Raising a lower bound with cutting planes, one fixed square at a time: 6 electrons in 5 orbitals of diaminocarbene with the three bonds at N3 in one plane

Diaminocarbene (CH₄N₂, SMILES N[C]N, with its heavy atoms numbered from the left), with the three bonds at N3 in one plane. Bond lengths in Å: N1–C, C–N3 1.33; N3–H6 1.02. We keep 6 electrons in 5 delocalized RHF/6-31G* orbitals, named by their main parts, and freeze the other 18. Filled in the mean field: 1 = σ(N3–H6), 2 = π(C–N3) + π(N1–C), 3 = π(C–N3) − π(N1–C). Empty: 4 = π*(N1–C–N3), 5 = σ*(N3–H6).

Let a_p and b_p remove an up and a down electron from orbital p, and E_pq = a_p†a_q + b_p†b_q. Then H = Σ h_pq E_pq + ½ Σ (pq|rs) (E_pq E_rs − δ_qr E_ps) is defined by these rounded integrals, with h_pq = h_qp and (pq|rs) = (qp|rs) = (rs|pq). Any others are set to zero. That can drop small repulsion integrals, apart from their mean field, which we add to h. With that and the rounding, this H is only a model of the active space. Energies are in millihartree.
h11 = −3037, h22 = −2304, h33 = −2240, h44 = −1759, h55 = −1979, h15 = −312, h23 = −272, h24 = −116, h34 = −166
(11|11) = 761, (11|22) = 364, (11|33) = 386, (11|44) = 319, (11|55) = 678, (22|22) = 417, (22|33) = 418, (22|44) = 416, (22|55) = 344, (33|33) = 440, (33|44) = 375, (33|55) = 363, (44|44) = 540, (44|55) = 309, (55|55) = 665
(12|12) = 18, (13|13) = 24, (14|14) = 9, (15|15) = 170, (23|23) = 172, (24|24) = 78, (25|25) = 9, (34|34) = 62, (35|35) = 12, (45|45) = 6
(11|15) = 54, (11|23) = 146, (11|24) = 53, (11|34) = 90, (22|15) = 66, (22|24) = 13, (33|15) = 75, (33|24) = 53, (44|15) = 59, (44|24) = −74, (55|15) = 18, (55|23) = 133, (55|24) = 47, (55|34) = 81
(12|13) = 20, (12|14) = 12, (12|25) = 10, (12|35) = 12, (12|45) = 8, (13|14) = 14, (13|25) = 12, (13|35) = 14, (13|45) = 9, (14|25) = 7, (14|35) = 9, (14|45) = 6, (15|23) = 56, (15|24) = 18, (15|34) = 36, (23|34) = 97, (25|35) = 10, (25|45) = 6, (35|45) = 8

E₀ is the lowest energy of this finite-basis H for 6 electrons with total spin 0. ⟨H⟩ is linear in the moments γ_pq = ⟨E_pq⟩ and Γ(pq|rs) = ⟨E_pq E_rs⟩ − δ_qr γ_ps, the spin-free one- and two-electron reduced density matrices (RDMs). As H is real, we can take the state to be real, with γ_pq = γ_qp and Γ(pq|rs) = Γ(rs|pq) = Γ(qp|sr). Minimizing ⟨H⟩ over all values of the moments that meet a chosen set of necessary conditions is a semidefinite program, and gives a lower bound (the variational 2-RDM method, or bootstrap).

Our operators are the excitations E_pq, the triplet excitations M_pq = √6 b_p†a_q, the singlet pairs S_pq = b_q a_p + b_p a_q, the triplet pairs T_pq = √6 a_q a_p, the hole pairs S† and T†, and c_p = √2 a_p and c†. The square roots only clear fractions. Averaging a state over all directions of its spin leaves γ and Γ unchanged, so we always do so, for trial states too. Then γ and Γ determine the averages of our operators' products. Normal ordering gives
⟨E_pq†E_rs⟩ = δ_pr γ_qs + Γ(qp|rs)
⟨M_pq†M_rs⟩ = 3δ_pr γ_qs − Γ(qp|rs) − 2Γ(qs|rp)
⟨S_pq†S_rs⟩ = Γ(pr|qs) + Γ(ps|qr)
⟨T_pq†T_rs⟩ = Γ(pr|qs) − Γ(ps|qr)
For holes, add 2δ_pq w_rs + 2δ_rs w_pq − δ_ps w_rq − δ_rq w_ps to each Γ(pq|rs), where w = δ − γ.

The N-representability conditions that we impose are:
- Sum rules, two for the number of electrons and one for the total spin: Σ γ_pp = 6, Σ_r Γ(pq|rr) = 5γ_pq and Σ_r Γ(pr|rq) = −γ_pq.
- Box bounds: 0 ≤ γ_pp ≤ 2, 0 ≤ Γ(pp|qq) ≤ 4, and any other γ is within ±1 and Γ within ±2.
- ⟨A†A⟩ ≥ 0 for each single operator A above.
- The square O†O has ⟨O†O⟩ ≥ 0 for every real combination O of the operators in a chosen basis, so that their moment matrix ⟨A†B⟩ is positive semidefinite. It has a block for each type of operator, and the constant 1 counts as type E. Complete blocks give the P (S, T), Q (S†, T†) and G (E, M) conditions.

This H is small enough to diagonalize, so we do that first. To make a trial state, we take the main kets of the exact lowest state, and optimize and round their amplitudes. This trial state, which we don't normalize, gives an upper bound. In its kets, pq creates the singlet pair a_p†b_q† + a_q†b_p†, and pp creates a_p†b_p†.
ψ = 200|11 22 33⟩ − 17|22 33 55⟩ − 13|11 33 44⟩ − 10|11 22 44⟩ − 4|11 24 33⟩ − 3|15 22 34⟩ − 2|11 22 55⟩ + 2|13 22 45⟩ + |11 23 55⟩ + |12 33 45⟩ + |15 23 44⟩ − |15 24 33⟩ + |33 44 55⟩
Its energy is U ≈ −9326.508, and its correlation energy, counted from its first ket, is 27. The orbitals hold 1.98, 1.99, 1.99, 0.02 and 0.02 electrons. By the gap we mean U minus the lower bound, and by a gain or loss a rise or fall of the lower bound. We also solve with complete blocks beforehand, and use that bound and E₀ to judge our progress and decide when to stop.

We start with the operators that come nearest to annihilating ψ, those whose ⟨A†A⟩ in ψ is under 0.1 times its average over all states with this number and spin:
Block E: all but the constant, E11, E22, E33, E41, E42, E43, E51, E52 and E53
Block M: all but M41, M42, M43, M51, M52 and M53
Block S: all but S11, S12, S13, S22, S23 and S33
Block S†: all but S44†, S45† and S55†
Block T: all but T12, T13 and T23
Block T†: all but T45†
Block c: c4, c5
Block c†: c1†, c2†, c3†
The bound is then −10300.

Instead of enlarging the basis, we now add cutting planes: single conditions ⟨O†O⟩ ≥ 0, in which O has up to 3 terms with fixed coefficients. The most violated cut on a few operators is the lowest eigenvector of their moment matrix at the minimizer. We also try 1 − θ times that matrix plus θ times the trial state's, which favours an O that nearly annihilates ψ. The eigenvectors are scaled and rounded to integers.

If the square averages to −v at the minimizer and to s in ψ, then moving the minimizer a fraction v/(v + s) of the way to ψ satisfies the cut. So its gain has the ceiling gap × v/(v + s). At each step we search all the operators, in the basis or not, for small sets that give a violated cut, and shortlist up to ten by cheap estimates that use ψ. We make their cuts for θ = 0, 0.5, 0.8 and 0.95, and discard any that the minimizer satisfies. We try the rest by solving again, and keep the best. Those that we show or work through are picked afterwards: the winner, and a random sample that favours cuts from the same set. Choices are made before rounding, and ties or very near ties are broken arbitrarily. Gains, losses and computed bounds follow from the rounded gaps, so a very small gain or loss shows as zero. Moments, matrix entries, weights and other diagnostics are each rounded from unrounded values, so they can disagree in the last digits, or show as zero when small. Numbers are computed in floating point unless they are called proved. Proved bounds are rounded outwards, and the windows between them come from the printed numbers. By the minimizer we mean the optimal moments, taken near their analytic centre if they aren't unique.

The dual solution is a certificate: it writes ⟨H⟩ as the bound plus nonnegative terms, such as weighted squares. A term's slack is its value in ψ, so the slacks add up to the gap and show where the bound, or ψ, falls short. In a tight certificate, an operator's square can therefore have a large weight only if the operator nearly annihilates ψ. A certificate's split into squares isn't unique, so squares that we quote in different places can come from different splits.

Step 1. The gap is 973. We try 18 cuts, and show 6.
The minimizer has Γ(15|15) = −2 (−0.17 in ψ; coefficient 170 in ⟨H⟩, counting every term with this moment) and Γ(14|35) = −2 (0.01 in ψ; coefficient 18 in ⟨H⟩). For A = M15, B = M43 and C = M51,
⟨A†A⟩ = 3γ55 − 2Γ(11|55) − Γ(15|51) = 0
⟨A†B⟩ = −2Γ(14|35) − Γ(15|34) = 6, ⟨B†B⟩ = 3γ33 − 2Γ(33|44) − Γ(34|43) = 6
⟨A†C⟩ = −3Γ(15|15) = 6, ⟨B†C⟩ = −2Γ(13|45) − Γ(15|43) = 0, ⟨C†C⟩ = 3γ11 − 2Γ(11|55) − Γ(15|51) = 6
In ψ, these entries are 0.0435; 0.06, 5.94; 0.503, 0.01, 5.94.
θ | O | ⟨O†O⟩ | in ψ | ceiling | gain
0 | 2A − B − C | −36 | 10 | 761 | 128
0.8 | 4A − B − C | −84 | 8.1 | 887 | 213
0.95 | 13A − 2C − B | −438 | 9.4 | 953 | 322
0.95 | 7 M15 − M51 | −78 | 1.0 | 961 | 315
0.5 | 2 S55 + S11 | −12 | 2.7 | 794 | 255
0.95 | 7 S11† + S55† | −52 | 0.7 | 960 | 315
We keep the square of 13 M15 − 2 M51 − M43. To see why M15 and M51 go together, note that M15|22 33 55⟩ = −M51|11 22 33⟩. These kets have amplitudes −17 and 200 in ψ, so they cancel in M15 − 0.085 M51. Its square averages to 0.00088 in ψ, against 0.044 for M15 alone.

Step 2. The gap is 651. We try 21 cuts, and show 8.
The minimizer has Γ(34|34) = −2 (−0.10 in ψ; coefficient 62 in ⟨H⟩) and Γ(24|24) = −2 (−0.13 in ψ; coefficient 78 in ⟨H⟩). For A = S22†, B = S33† and C = S44†,
⟨A†A⟩ = 4 − 4γ22 + 2Γ(22|22) = 0
⟨A†B⟩ = 2Γ(23|23) = 0, ⟨B†B⟩ = 4 − 4γ33 + 2Γ(33|33) = 0
⟨A†C⟩ = 2Γ(24|24) = −4, ⟨B†C⟩ = 2Γ(34|34) = −4, ⟨C†C⟩ = 4 − 4γ44 + 2Γ(44|44) = 4
In ψ, these entries are 0.02; 0.013, 0.01; −0.26, −0.197, 3.96.
θ | O | ⟨O†O⟩ | in ψ | ceiling | gain
0 | A + B + C | −12 | 3.1 | 517 | 186
0.8 | 2A + 2B + C | −28 | 2.4 | 600 | 217
0.95 | 4A + 4B + C | −60 | 1.2 | 638 | 233
0.5 | E15 + E34 + E43 | −6.0 | 1.7 | 507 | 131
0.95 | 9 E34 + E43 + E51 | −68 | 1.5 | 637 | 158
0 | M15 + M24 − M42 | −18 | 5.2 | 505 | 82
0.5 | 2 M24 − M42 | −18 | 4.5 | 521 | 117
0.5 | 2 M24 − M42 − M51 | −36 | 10 | 509 | 82
We keep the square of 4 S22† + 4 S33† + S44†. Since S33† puts an electron into the nearly full π(C–N3) − π(N1–C), it nearly annihilates ψ, and its square averages to only 0.010 there.

Step 3. The gap is 418. We try 23 cuts, and show 8.
The minimizer has Γ(14|35) = 2 (0.01 in ψ; coefficient 18 in ⟨H⟩) and Γ(15|34) = −2 (−0.08 in ψ; coefficient 72 in ⟨H⟩). For A = T45 and B = T13,
⟨A†A⟩ = Γ(44|55) − Γ(45|54) = 0
⟨A†B⟩ = Γ(14|35) − Γ(15|34) = 4, ⟨B†B⟩ = Γ(11|33) − Γ(13|31) = 6
In ψ, these entries are 0.002; 0.09, 5.93.
θ | O | ⟨O†O⟩ | in ψ | ceiling | gain
0 | 2A − B | −10 | 5.6 | 268 | 96
0.5 | 3A − B | −18 | 5.4 | 322 | 116
0.8 | 6A − B | −42 | 4.9 | 374 | 135
0.95 | 16A − B | −122 | 3.6 | 406 | 64
0.95 | 6 E34 + 4 E24 + E51 | −38 | 1.3 | 404 | 138
0.95 | 7 M24 + 3 M15 − M42 | −114 | 2.2 | 410 | 43
0 | 2 M24 − M42 − M51 | −36 | 10 | 327 | 48
0.8 | 2 S45 + S12 | −14 | 1.9 | 368 | 49
We keep the square of 6 E34 + 4 E24 + E51. Since E24 puts an electron into the nearly full π(C–N3) + π(N1–C), it nearly annihilates ψ, and its square averages to only 0.010 there.

Step 4. The gap is 280.1. We try 20 cuts, and show 9.
Slack in each block or other part of the certificate, leaving out any that rounds to zero: box bounds 248, single operators 1, E 2, cuts 20, M 4, S 3, S† 2.
Terms with most slack, taking at most one from each block: 39(2 − Γ(14|35)) has 77; 20(2 + Γ(25|35)) has 40.
The minimizer has Γ(14|35) = 2 (0.01 in ψ; coefficient 18 in ⟨H⟩) and Γ(15|34) = 1.17 (−0.08 in ψ; coefficient 72 in ⟨H⟩). For A = S45 and B = S13,
⟨A†A⟩ = Γ(44|55) + Γ(45|54) = 0
⟨A†B⟩ = Γ(14|35) + Γ(15|34) = 3.17, ⟨B†B⟩ = Γ(11|33) + Γ(13|31) = 2
In ψ, these entries are 0.003; −0.07, 1.98.
θ | O | ⟨O†O⟩ | in ψ | ceiling | gain
0 | 3A − 2B | −30 | 8.8 | 217 | 5.2
0.5 | 2A − B | −11 | 2.3 | 232 | 5.5
0.8 | 3A − B | −17 | 2.4 | 245 | 5.7
0.95 | 14A − B | −87 | 4.5 | 266 | 5.1
0.8 | 4 E35 − E41 | −14 | 1.9 | 247 | 64.7
0.5 | M15 + M24 − M42 | −18 | 5.2 | 217 | 48.0
0.8 | 4 M24 − M42 − M51 | −84 | 9.0 | 253 | 56.0
0.95 | 6 S12† − 2 S13† + S45† | −59 | 1.9 | 271 | 27.5
0.5 | 2 S13† − S45† | −11 | 2.3 | 232 | 5.6
We keep the square of 4 E35 − E41.

Step 5. The gap is 215.4. We try 27 cuts, and show 7.
The minimizer has Γ(25|35) = −2 (−0.01 in ψ; coefficient 20 in ⟨H⟩). For A = S23 and B = S55,
⟨A†A⟩ = Γ(22|33) + Γ(23|32) = 1.45
⟨A†B⟩ = 2Γ(25|35) = −4, ⟨B†B⟩ = 2Γ(55|55) = 0.18
In ψ, these entries are 1.98; −0.02, 0.029.
θ | O | ⟨O†O⟩ | in ψ | ceiling | gain
0 | A + B | −6.4 | 2.0 | 164 | 31.8
0.5 | 2B + A | −14 | 2.0 | 188 | 34.3
0.95 | 7B + A | −46 | 3.1 | 202 | 29.2
0.8 | 4 M24 − M42 − M51 | −83 | 9.0 | 194 | 56.1
0.95 | 7 S45 + S12 | −44 | 1.7 | 207 | 27.6
0.8 | 4 S55 + S22 + S23 | −57 | 6.3 | 194 | 31.6
0.5 | 2 S12† + S45† | −14 | 1.9 | 190 | 26.3
We keep the square of 4 M24 − M42 − M51.

Step 6. The gap is 159.3. We try 27 cuts, and show 7.
The minimizer has Γ(25|35) = −2 (−0.01 in ψ; coefficient 20 in ⟨H⟩) and Γ(35|35) = −2 (−0.02 in ψ; coefficient 12 in ⟨H⟩). For A = E25, B = E35 and C = E53,
⟨A†A⟩ = γ55 + Γ(25|52) = 0.04
⟨A†B⟩ = Γ(25|53) = −0.03, ⟨B†B⟩ = γ55 + Γ(35|53) = 0.26
⟨A†C⟩ = Γ(25|35) = −2, ⟨B†C⟩ = Γ(35|35) = −2, ⟨C†C⟩ = γ33 + Γ(35|53) = 1.66
In ψ, these entries are 0.00; 0.00, 0.00; −0.01, −0.02, 1.98.
θ | O | ⟨O†O⟩ | in ψ | ceiling | gain
0 | A + B + C | −6.1 | 1.9 | 121 | 36.6
0.8 | 2A + 2B + C | −13 | 1.9 | 139 | 39.9
0.95 | 8A + 5B + C | −44 | 1.6 | 154 | 44.1
0.5 | 2 E25 + E52 + E53 | −13 | 3.9 | 123 | 28.7
0.5 | 2 M35 − M52 − M53 | −39 | 12 | 122 | 38.2
0.5 | 2 S55 + S23 + S33 | −28 | 5.8 | 132 | 41.1
0.95 | 7 S55 + S23 | −47 | 3.1 | 149 | 30.7
We keep the square of 8 E25 + 5 E35 + E53.

Step 7. The gap is 115.2. We try 28 cuts, and show 7.
The minimizer has Γ(14|14) = −2 (0.00 in ψ; coefficient 9 in ⟨H⟩) and Γ(15|24) = −2 (−0.03 in ψ; coefficient 36 in ⟨H⟩). For A = M14, B = M25 and C = M41,
⟨A†A⟩ = 3γ44 − 2Γ(11|44) − Γ(14|41) = 0.03
⟨A†B⟩ = −2Γ(12|54) − Γ(14|52) = 0.00, ⟨B†B⟩ = 3γ55 − 2Γ(22|55) − Γ(25|52) = 0.45
⟨A†C⟩ = −3Γ(14|14) = 6, ⟨B†C⟩ = −Γ(14|25) − 2Γ(15|24) = 5.33, ⟨C†C⟩ = 3γ11 − 2Γ(11|44) − Γ(14|41) = 3.92
In ψ, these entries are 0.005; 0.001, 0.00; 0, 0.06, 5.91.
θ | O | ⟨O†O⟩ | in ψ | ceiling | gain
0 | A + B − C | −18 | 5.8 | 87 | 25.3
0.8 | 2A + 2B − C | −39 | 5.7 | 101 | 28.8
0.95 | 9A + 6B − C | −149 | 5.7 | 111 | 24.1
0.5 | E15 + E34 + E43 | −5.9 | 1.7 | 89 | 14.9
0.8 | 4 E15 + E42 + E43 | −26 | 3.4 | 102 | 18.2
0.95 | 15 E25 + E52 | −27 | 2.0 | 107 | 2.5
0 | 3 M14 − 2 M41 | −56 | 24 | 81 | 14.0
We keep the square of 2 M14 + 2 M25 − M41.

Step 8. The gap is 86.4. We try 19 cuts, and show 7.
Slack by part: box bounds 33, E 5, cuts 40, M 2, S 2, S† 3, T† 1.
Terms with most slack: 9.0(2 + Γ(25|25)) has 18; 6.8(2 + Γ(15|34)) has 13; the square of M15 − 0.15 M51 − 0.08 M43 with weight 184 has 10.
The minimizer has Γ(25|25) = −2 (0.00 in ψ; coefficient 9 in ⟨H⟩). For A = S22† and B = S55†,
⟨A†A⟩ = 4 − 4γ22 + 2Γ(22|22) = 0.17
⟨A†B⟩ = 2Γ(25|25) = −4, ⟨B†B⟩ = 4 − 4γ55 + 2Γ(55|55) = 3.37
In ψ, these entries are 0.0167; 0, 3.96.
θ | O | ⟨O†O⟩ | in ψ | ceiling | gain
0 | 2A + B | −12 | 4.0 | 65 | 13.4
0.8 | 4A + B | −26 | 4.2 | 74 | 14.2
0.95 | 14A + B | −75 | 7.2 | 79 | 7.5
0 | 3 E15 + 2 E43 | −16 | 7.2 | 60 | 9.0
0.8 | 4 E25 + E52 | −13 | 2.0 | 75 | 13.6
0 | 2 M25 − M52 − M53 | −37 | 12 | 65 | 3.4
0.8 | 4 S55 + S22 | −25 | 4.4 | 73 | 13.3
We keep the square of 4 S22† + S55†.

Step 9. The gap is 72.2. We try 21 cuts, and show 6.
The minimizer has Γ(15|24) = −2 (−0.03 in ψ; coefficient 36 in ⟨H⟩) and Γ(15|34) = −2 (−0.08 in ψ; coefficient 72 in ⟨H⟩). For A = E15, B = E42 and C = E43,
⟨A†A⟩ = γ55 + Γ(15|51) = 0.20
⟨A†B⟩ = Γ(15|24) = −2, ⟨B†B⟩ = γ22 + Γ(24|42) = 1.51
⟨A†C⟩ = Γ(15|34) = −2, ⟨B†C⟩ = γ23 + Γ(24|43) = 0.11, ⟨C†C⟩ = γ33 + Γ(34|43) = 1.59
In ψ, these entries are 0.018; −0.03, 1.98; −0.078, 0.00, 1.98.
θ | O | ⟨O†O⟩ | in ψ | ceiling | gain
0 | 2A + B + C | −12 | 3.6 | 56 | 1.1
0.8 | 4A + B + C | −25 | 3.4 | 64 | 1.4
0.95 | 11A + B + C | −60 | 3.8 | 68 | 1.5
0.8 | 4 E15 + E43 | −11 | 1.6 | 63 | 11.3
0.8 | 2 M14 + 2 M35 − M52 | −38 | 5.6 | 63 | 2.2
0.5 | 3 M35 − M41 | −14 | 5.1 | 53 | 8.8
We keep the square of 4 E15 + E43.

Step 10. The gap is 60.9. We try 19 cuts, and show 7.
Slack by part: box bounds 4, E 5, cuts 44, M 2, S 2, S† 3, T† 1.
Terms with most slack: the square of M15 − 0.15 M51 − 0.08 M43 with weight 184 has 10; the square of E35 − 0.25 E41 with weight 77 has 9.
The minimizer has Γ(25|35) = −2 (−0.01 in ψ; coefficient 20 in ⟨H⟩) and Γ(15|24) = −2 (−0.03 in ψ; coefficient 36 in ⟨H⟩). For A = M25, B = M41 and C = M53,
⟨A†A⟩ = 3γ55 − 2Γ(22|55) − Γ(25|52) = 0.27
⟨A†B⟩ = −Γ(14|25) − 2Γ(15|24) = 5.59, ⟨B†B⟩ = 3γ11 − 2Γ(11|44) − Γ(14|41) = 4.83
⟨A†C⟩ = −3Γ(25|35) = 6, ⟨B†C⟩ = −2Γ(13|54) − Γ(14|53) = 0.01, ⟨C†C⟩ = 3γ33 − 2Γ(33|55) − Γ(35|53) = 4.93
In ψ, these entries are 0.001; 0.06, 5.91; 0.03, 0.00, 5.93.
θ | O | ⟨O†O⟩ | in ψ | ceiling | gain
0 | 2A − B − C | −36 | 11 | 47 | 2.5
0.8 | 4A − B − C | −79 | 11 | 53 | 2.8
0.95 | 14A − B − C | −262 | 10 | 59 | 2.7
0.8 | 4 E15 − E24 + E42 | −14 | 2.3 | 52 | 2.5
0.5 | 2 E15 + E42 | −5.8 | 1.9 | 46 | 1.9
0.8 | 4 M14 − M52 | −39 | 5.5 | 53 | 2.0
0.95 | 9 M25 − 8 M35 − M53 | −173 | 6.5 | 59 | 1.1
We keep the square of 4 M25 − M41 − M53.

Step 11. The gap is 58.1. We try 16 cuts, and show 6.
The minimizer has Γ(15|24) = −2 (−0.03 in ψ; coefficient 36 in ⟨H⟩). For A = E15 and B = E42,
⟨A†A⟩ = γ55 + Γ(15|51) = 0.11
⟨A†B⟩ = Γ(15|24) = −2, ⟨B†B⟩ = γ22 + Γ(24|42) = 1.74
In ψ, these entries are 0.018; −0.03, 1.98.
θ | O | ⟨O†O⟩ | in ψ | ceiling | gain
0 | 2A + B | −5.8 | 1.9 | 44 | 0.8
0.8 | 4A + B | −13 | 2.0 | 50 | 0.9
0.95 | 11A + B | −29 | 3.5 | 52 | 1.0
0 | 2 E24 + E51 | −5.6 | 1.9 | 43 | 0.8
0.95 | 12 S55 + S33 | −67 | 7.2 | 52 | 0.5
0 | 2 S33† + S55† | −12 | 3.8 | 44 | 0.5
We keep the square of 11 E15 + E42.

With 11 cuts, the bound is −9383.6 and the gap is 57.1. We stop here, because our limited search finds no candidate that gains much, though a wider one might. These are the cuts' weights in the final certificate, and what each is now worth:
step | gain when added | weight now | loss if removed now
1 | 322 | 1.1 | 341
2 | 233 | 3.9 | 224.3
3 | 138 | 2.9 | 5.0
4 | 64.7 | 4.8 | 67.5
5 | 56.1 | 0.67 | 46.1
6 | 44.1 | 1.2 | 45.2
7 | 28.8 | 0.75 | 20.7
8 | 14.2 | 0.56 | 15.6
9 | 11.3 | 1.1 | 12.9
10 | 2.8 | 0.033 | 1.4
11 | 1.0 | 0.040 | 1.0
Putting the cuts' terms into the basis instead (12 more operators), so that the solver can choose the coefficients, leaves a gap of 7.14.

Completing every block, which gives all of P, Q and G, would leave a gap of 1.010. Adding the T1 and T2 conditions as well, ⟨O†O + OO†⟩ ≥ 0 for every cubic O, would leave 0.243.

The sum-of-squares certificate for the conditions that we chose, rounded to rational numbers and verified in exact arithmetic, proves E₀ ≥ −9383.7.

With the trial state, we have proved −9383.7 ≤ E₀ ≤ −9326.5, a window of 57.2, or 2.1 times ψ's correlation energy. Our earlier diagonalization gave E₀ ≈ −9326.7, so the lower bound is off by 57.0 and the upper by 0.2.